Weighted cluster bounds for the Hubbard model on a chain with four-rings and five sites per cell at n = 1/2

Spin-½ electrons move on an infinite one-dimensional lattice with sites A, B, C, D and E in each cell. Each cell's bonds, with the far end's cell offset in brackets, are of four types:
  α: A–B, A–D, B–E, D–E
  β: B–C, C–D
  γ: A–E(1)
  δ: B–D(1), D–B(1)
Coordination numbers are 3 for A and E, 5 for B and D, and 2 for C.

  H = −Σ_bonds t T_ij + Σ_sites U d_i,

with T_ij = Σ_σ (c†_iσ c_jσ + h.c.), n_i = n_i↑ + n_i↓ and d_i = n_i↑ n_i↓. Here t = 1 and U = 6. There are n = 1/2 electrons per site, or 5/2 per cell, and e is the ground-state energy per site. How well do clusters of 2 to 8 sites, and stars, bound e from below?

Bounds are rounded outwards (lower ones down, upper ones up), and levels are rounded down unless marked “about”. Unless stated otherwise, gaps and percentages come from the printed numbers.

Single bonds. Sharing each site's terms equally among its bonds writes H − μ Σ n_i, with μ = −2.5, as a sum of two-site operators h.
  α, 4 per cell (1 = A, 2 = B): h = −T_12 + 2 d_1 + 1.2 d_2 + (5/6) n_1 + 0.5 n_2. With N = 0 to 4 electrons the lowest levels are 0, 2/3 − (1/6)√37 ≥ −0.3472, −0.0785, 3.6 − (1/30)√1189 ≥ 2.4506 and 88/15.
  β, 2 per cell (1 = B, 2 = C): h = −T_12 + 1.2 d_1 + 3 d_2 + 0.5 n_1 + 1.25 n_2. The levels are 0, 0.875 − 0.125√73 ≥ −0.1931, 0.3078, 3.1046 and 7.7.
  γ, 1 per cell (1 = A, 2 = E): h = −T_12 + 2(d_1 + d_2) + (5/6)(n_1 + n_2). The levels are 0, −1/6, 8/3 − √5 ≥ 0.4305, 3.5 and 22/3.
  δ, 2 per cell (1 = B, 2 = D): h = −T_12 + 1.2(d_1 + d_2) + 0.5(n_1 + n_2). The levels are 0, −0.5, 1.6 − 0.2√109 ≥ −0.4881, 1.7 and 4.4.
A cell has ⟨Σ n_i⟩ = 2.5, so e ≥ [4 × (−0.3472) + 2 × (−0.1931) − 0.1667 + 2 × (−0.5) − 2.5 × 2.5]/5 ≥ −1.8384.

Stars. Give each site its own terms, with μ = −0.5, and half of each of its bonds. Its neighbours then enter through a single orbital 2, with hopping ½√(Σt²).
  A and E: Σt² = 3 × 1², so h = −√0.75 T_12 + 6 d_1 + 0.5 n_1, with lowest levels 0, 0.25 − 0.25√13 ≥ −0.6514, −1.0777, 3.75 − 0.25√181 ≥ 0.3865 and 7 for N = 0 to 4.
  B and D: Σt² = 5 × 1², so h = −√1.25 T_12 + 6 d_1 + 0.5 n_1, with lowest levels 0, 0.25 − 0.25√21 ≥ −0.8957, −1.4819, 3.75 − 0.75√21 ≥ 0.3130 and 7 for N = 0 to 4.
  C: Σt² = 2 × 1², so h = −√0.5 T_12 + 6 d_1 + 0.5 n_1, with lowest levels 0, −0.5, −0.8311, 3.75 − 0.25√177 ≥ 0.4239 and 7 for N = 0 to 4.
So e ≥ [2 × (−1.0777) + 2 × (−1.4819) − 0.8311 − 0.5 × 2.5]/5 ≥ −1.4401.

Upper bounds come from trial states. Uncorrelated sites, filled at random so as to minimize just the on-site terms, have energy 0. A Hartree–Fock state (local spins up to 0.19, a net spin of 0.04 per site) gives e ≤ −0.8709. Matrix-product states of bond dimension 16, 40 and 100 give e ≤ −0.9427, −0.9685 and −0.9785. A gap is the distance from a lower bound to −0.9785, relative to the energy 0.9785 gained over the uncorrelated sites.

Anderson's clusters. Averaging a ground state over the lattice's symmetries keeps its energy and gives equivalent terms equal means. The equivalent sites are A ~ E and B ~ D. So if a cluster operator h has the same total coefficient, for each type of term, as one cell of H − μ Σ n_i, then 5e − 2.5μ = ⟨h⟩, which is at least the lowest level λ of h over all sectors of particle number and Sᶻ. Each bound has its own best μ, and a cluster's means refer to a mixture of the lowest states of h with the right density. Several clusters (I, II, …) may share h, and then their λ add. In equal sharing, each of them counts once for every symmetric copy that it has per cell. The table gives the lower bound on e when each total is shared equally, and when the shares are optimized. Sites are named by position, so B1 is site B of cell 1.
row | sites | shape | bonds | largest sector | equal weights | optimized | gap | seconds
(a) | A0 B0 C0; A0 B0 E1; A0 B0 D1 | path; path; path | 1α 1β; 1α 1γ; 1α 1δ | 9 | −1.7567 | −1.6572 | 69% | 0.1
(b) | A0 B0 E1; B0 C0 D1 | path; path | 1α 1γ; 1β 1δ | 9 | −1.8715 | −1.6686 | 71% | <0.1
(c) | A0 B0 D1 E1; A0 B0 C0 D0 | 4-ring; 4-ring | 2α 1γ 1δ; 2α 2β | 36 | −1.5983 | −1.5817 | 62% | 0.1
(d) | A0 B0 C0 D1 E1 | 4-ring, one dangling site | 2α 1β 1γ 1δ | 100 | −1.4358 | −1.4241 | 46% | <0.1
(e) | A0 B0 C0 D0 B1 E1 | two 4-rings | 3α 2β 1γ 1δ | 400 | −1.3500 | −1.2939 | 32% | 0.3
(f) | A0 B0 C0 D0 B1 D1 E1 | three 4-rings | 4α 2β 1γ 2δ | 1225 | −1.2051 | −1.1984 | 22% | 0.6
(g) | A0 B0 C0 D0 B1 C1 D1 E1 | four 4-rings | 4α 4β 1γ 2δ | 4900 | −1.1671 | −1.1671 | 19% | 1

Number the sites as listed, from 1. Row (a) has bonds α 12, β 23 in I, α 12, γ 13 in II and α 12, δ 23 in III. Its optimized weights, at μ = −2.35, round to
  h on I = −1.24 T_12 − 2 T_23 + 2.83 d_1 + 2.59 d_2 + 6 d_3 + 0.88 n_1 + 1.32 n_2 + 2.35 n_3.
  h on II = −0.98 T_12 − T_13 + 4.15 d_1 + 1.46 d_3 + 1.01 d_2 + 1.51 n_1 + 0.69 n_3 + 0.42 n_2.
  h on III = −1.78 T_12 − 2 T_23 + 3.56 d_1 + 5.82 d_2 + 2.58 d_3 + 1.62 n_1 + 1.73 n_2 + 1.23 n_3.
With 0, 1, 2, … electrons the lowest levels are about 0.00, −0.834, −0.830, 1.32, 5.08, 11.36, 20.52 on I; 0.00, −0.457, −0.456, 0.54, 2.18, 5.74, 11.86 on II; 0.00, −1.124, −1.121, 1.13, 5.11, 12.01, 21.12 on III. The proved minima give e ≥ [−0.8337 − 0.4570 − 1.1240 − 2.35 × 2.5]/5 ≥ −1.6580. A separate certificate, not shown, has less rounded coefficients, and its own minima over all particle numbers give −1.6572.

Row (d) has bonds α 12 45, β 23, γ 15, δ 24. Its optimized weights, at μ = −0.47, round to
  h = −2.31 T_12 − 1.69 T_45 − 2 T_23 − T_15 − 2 T_24 + 6.63 d_1 + 5.37 d_5 + 8.03 d_2 + 3.97 d_4 + 6 d_3 + 0.4 n_1 + 0.54 n_5 + 0.86 n_2 + 0.08 n_4 + 0.47 n_3.
The levels are about 0.00, −3.47, −5.947, −5.943, −5.12, −3.18, 1.28, 7.01, 13.66, 23.13, 34.70. The proved minimum gives e ≥ [−5.9474 − 0.47 × 2.5]/5 ≥ −1.4245. A separate certificate with less rounded coefficients gives −1.4241.

Row (e) has bonds α 12 14 56, β 23 34, γ 16, δ 45. Its optimized weights, at μ = −0.5, round to
  h = −1.52 T_12 − 1.94 T_14 − 0.54 T_56 − 0.48 T_23 − 1.52 T_34 − T_16 − 2 T_45 + 10.21 d_1 + 1.79 d_6 + 0.55 d_2 + 8.31 d_4 + 3.14 d_5 + 6 d_3 + 1.02 n_1 − 0.02 n_6 + 0.62 n_2 + 0.16 n_4 + 0.22 n_5 + 0.5 n_3.
The levels are about 0.00, −3.13, −5.191, −5.220, −5.216, −4.77, −3.82, −1.82, 1.45, 5.70, 12.23, 22.33, 35.00. The proved minimum gives e ≥ [−5.2199 − 0.5 × 2.5]/5 ≥ −1.2940. A separate certificate with less rounded coefficients gives −1.2939.

Row (f) has bonds α 12 14 57 67, β 23 34, γ 17, δ 26 45. In its certificate, at μ = −0.68, h is the sum over rows of the coefficient times the average of the operators.
operators | equal share | mean at equal shares (uncertified) | optimized coefficient, rounded
T_ij on α bonds, total −4:
  T_12, T_14 | 1/2 | 0.72 | −2.03
  T_57, T_67 | 1/2 | 0.71 | −1.97
d_i on A and E, total 12:
  d_1 | 1/2 | 0.01 | 6.14
  d_7 | 1/2 | 0.01 | 5.86
d_i on B and D, total 12:
  d_2, d_4 | 1/2 | 0.04 | 8.38
  d_5, d_6 | 1/2 | 0.02 | 3.62
n_i on A and E, total 1.36:
  n_1 | 1/2 | 0.40 | 0.44
  n_7 | 1/2 | 0.47 | 0.92
n_i on B and D, total 1.36:
  n_2, n_4 | 1/2 | 0.64 | 0.58
  n_5, n_6 | 1/2 | 0.59 | 0.78
The terms that leave no choice add −2(T_23 + T_34)/2 − T_17 − 2(T_26 + T_45)/2 + 6 d_3 + 0.68 n_3.
The levels are about 0.00, −2.18, −3.96, −4.294, −4.291, −3.90, −3.01, −1.49, 1.26, 4.54, 8.92, 14.05, 20.67, 28.42, 36.80. The proved minimum gives e ≥ [−4.2942 − 0.68 × 2.5]/5 ≥ −1.1989. A separate certificate with less rounded coefficients gives −1.1984. Equal weights let ⟨n_7⟩ exceed ⟨n_1⟩ by 0.07, and the optimum brings both to about 0.44.

Reweighting (f) gains 0.0067, or 3.0% of its gap at equal weights. By the unrounded bounds of separate runs, reweighting only d_i gives 71% of that gain, only n_i gives 30% and only T_ij gives under 1%. Reweighting all but d_i gives 44%, all but n_i gives 83% and all but T_ij gives over 99%.

The gap 0.2199 of (f) splits among the terms of H by the difference of their uncertified means:
term | coefficient per site | mean in the bound | in the best trial state | part of the gap
T_ij on α bonds | −0.8 | 0.7203 | 0.6598 | 0.0484
T_ij on γ bonds | −0.2 | 0.5942 | 0.5131 | 0.0162
T_ij on δ bonds | −0.4 | 0.8603 | 0.4658 | 0.1578
d_i on A and E | 2.4 | 0.0124 | 0.0109 | −0.0036
Three smaller terms, not listed, make up 0.0010. These approximate parts add up to 0.2198.

Result: −1.1671 ≤ e ≤ −0.9785, a gap of 19%. The lower bound comes from row (g), by a separate certificate that is not shown. The best mean-field energy found, −0.8709, is too high by 0.1076 to 0.2962.